Sums of squares for a spin-½ chain with XIZ, YYX, XX and X terms

Each site n ∈ ℤ has a spin ½, with Pauli matrices Xₙ, Yₙ, Zₙ, and

H = Σₙ [XₙZₙ₊₂ − 0.75 YₙYₙ₊₁Xₙ₊₂ + 0.5 XₙXₙ₊₁ + Xₙ].

Bound the ground-state energy per site, e, by writing H as a constant plus squares.

Bounds are rounded outwards (lower ones down, upper ones up), but values after ≈ are rounded to the nearest. Gaps come from the printed numbers.

Term by term, e ≥ −3.25. Anticommuting terms do better, with a term shared among its translates where that helps: (X₁Z₃ − 0.375Y₂Y₃X₄ − 0.375Y₃Y₄X₅ + X₃)² = 2.28125, which leaves 0.5X₁X₂, so e ≥ −√2.28125 − 0.5 ≥ −2.011.

A square A†A has a nonnegative mean, and a Pauli string's lies in [−1, 1]. Write ≃ for equality once summed over translates.
A = 6 + 3X₃ + 2X₃X₄ + 4X₁Z₃ − 3Y₂Y₃X₄ has A†A = 74 + 36X₃ + 12X₄ + 24X₃X₄ + 48X₁Z₃ − 36Y₂Y₃X₄ ≃ 74 + 48X₁ + 24X₁X₂ + 48X₁Z₃ − 36Y₁Y₂X₃.
The summand of H is then ≃ (1/48) A†A − 37/24, so e ≥ −37/24 ≈ −1.5417.

A better choice:
B = 11 + 5X₃ + 6X₁Z₃ − 6Y₂Y₃X₄ − 6Y₃Y₄X₅ has B†B = 254 + 110X₃ + 132X₁Z₃ − 132Y₂Y₃X₄ − 132Y₃Y₄X₅ ≃ 254 + 110X₁ + 132X₁Z₃ − 264Y₁Y₂X₃.
C = 6 + 2X₃ + 2X₃X₄ + 3X₁Z₃ + 3X₃Z₅ − 3Y₂Y₃X₄ has C†C = 71 + 24X₃ + 8X₄ + 12Z₅ + 24X₃X₄ + 12X₄Z₅ + 36X₁Z₃ + 36X₃Z₅ − 36Y₂Y₃X₄ ≃ 71 + 32X₁ + 12Z₁ + 24X₁X₂ + 12X₁Z₂ + 72X₁Z₃ − 36Y₁Y₂X₃.
D = 3Y₁X₂ + 6iY₁Y₂ + 5Y₁Z₂ − 3iZ₁X₂ + 6Z₁Y₂ − 5iZ₁Z₂ has D†D = 140 + 140X₁ + 120X₂ − 72Z₂ + 120X₁X₂ − 72X₁Z₂ ≃ 140 + 260X₁ − 72Z₁ + 120X₁X₂ − 72X₁Z₂.
The summand of H is then ≃ 0.00129 B†B + 0.0114 C†C + 0.0019 D†D − 1.40306 − 0.0007 X₁ − 0.0016 X₁X₂ + 0.00892 X₁Z₃ + 0.00096 Y₁Y₂X₃, so e ≥ −1.40306 − 0.0007 − 0.0016 − 0.00892 − 0.00096 = −1.41524.

Matrix-product states of bond dimension χ give e ≤ −1.089 (χ = 2), −1.136 (χ = 4), −1.146 (χ = 8), −1.148 (χ = 16) and −1.149 (χ = 32). From its unrounded means, the best has ⟨B†B⟩ = 72, ⟨C†C⟩ = 11.87 and ⟨D†D⟩ = 15. With their weights these contribute 0.093 + 0.135 + 0.029 = 0.257 to its excess of about 0.266 over −1.41524, and the leftover strings the rest. The best product state found has −0.965, which puts the correlation energy at about 0.184. Gaps to −1.149 below are fractions of that.

A semidefinite program finds the best squares built from all strings, of limited length, in a window of sites, with leftover terms of H bounded by their size:

most factors | most sites spanned | window | strings | e ≥ | gap | time
1 | 1 | 4 | 13 | −2.276 | 613% | 0.02 s
1 | 1 | 12 | 37 | −2.270 | 609% | 0.03 s
2 | 2 | 4 | 40 | −1.507 | 195% | 0.04 s
2 | 2 | 10 | 112 | −1.417 | 146% | 0.4 s
2 | 3 | 6 | 100 | −1.272 | 67% | 0.2 s
3 | 3 | 4 | 112 | −1.406 | 140% | 0.2 s
3 | 3 | 6 | 208 | −1.224 | 41% | 3 s
2 | 3 | 10 | 184 | −1.265 | 63% | 3 s

So −1.224 ≤ e ≤ −1.149. The lower bound comes from the row (3, 3, 6), by a separate certificate that is not printed. The row (2, 3, 6) falls from −1.272 to −1.363 when the squares may not use Yₙ anywhere, −1.336 without XₙXₙ₊₂, −1.318 without YₙXₙ₊₂, −1.317 without ZₙZₙ₊₂, −1.310 without YₙXₙ₊₁, −1.305 without Zₙ, −1.286 without ZₙXₙ₊₁ and −1.278 without XₙXₙ₊₁. Other strings, which it uses no more than these, were not tested.

uncertified mean | best row's optimum | trial state
XₙZₙ₊₂ | −0.545 | −0.477
YₙYₙ₊₁Xₙ₊₂ | 0.385 | 0.344
XₙXₙ₊₁ | −0.217 | −0.316
Xₙ | −0.282 | −0.255
Zₙ | 0.092 | 0.022
XₙZₙ₊₁ | 0.157 | 0.261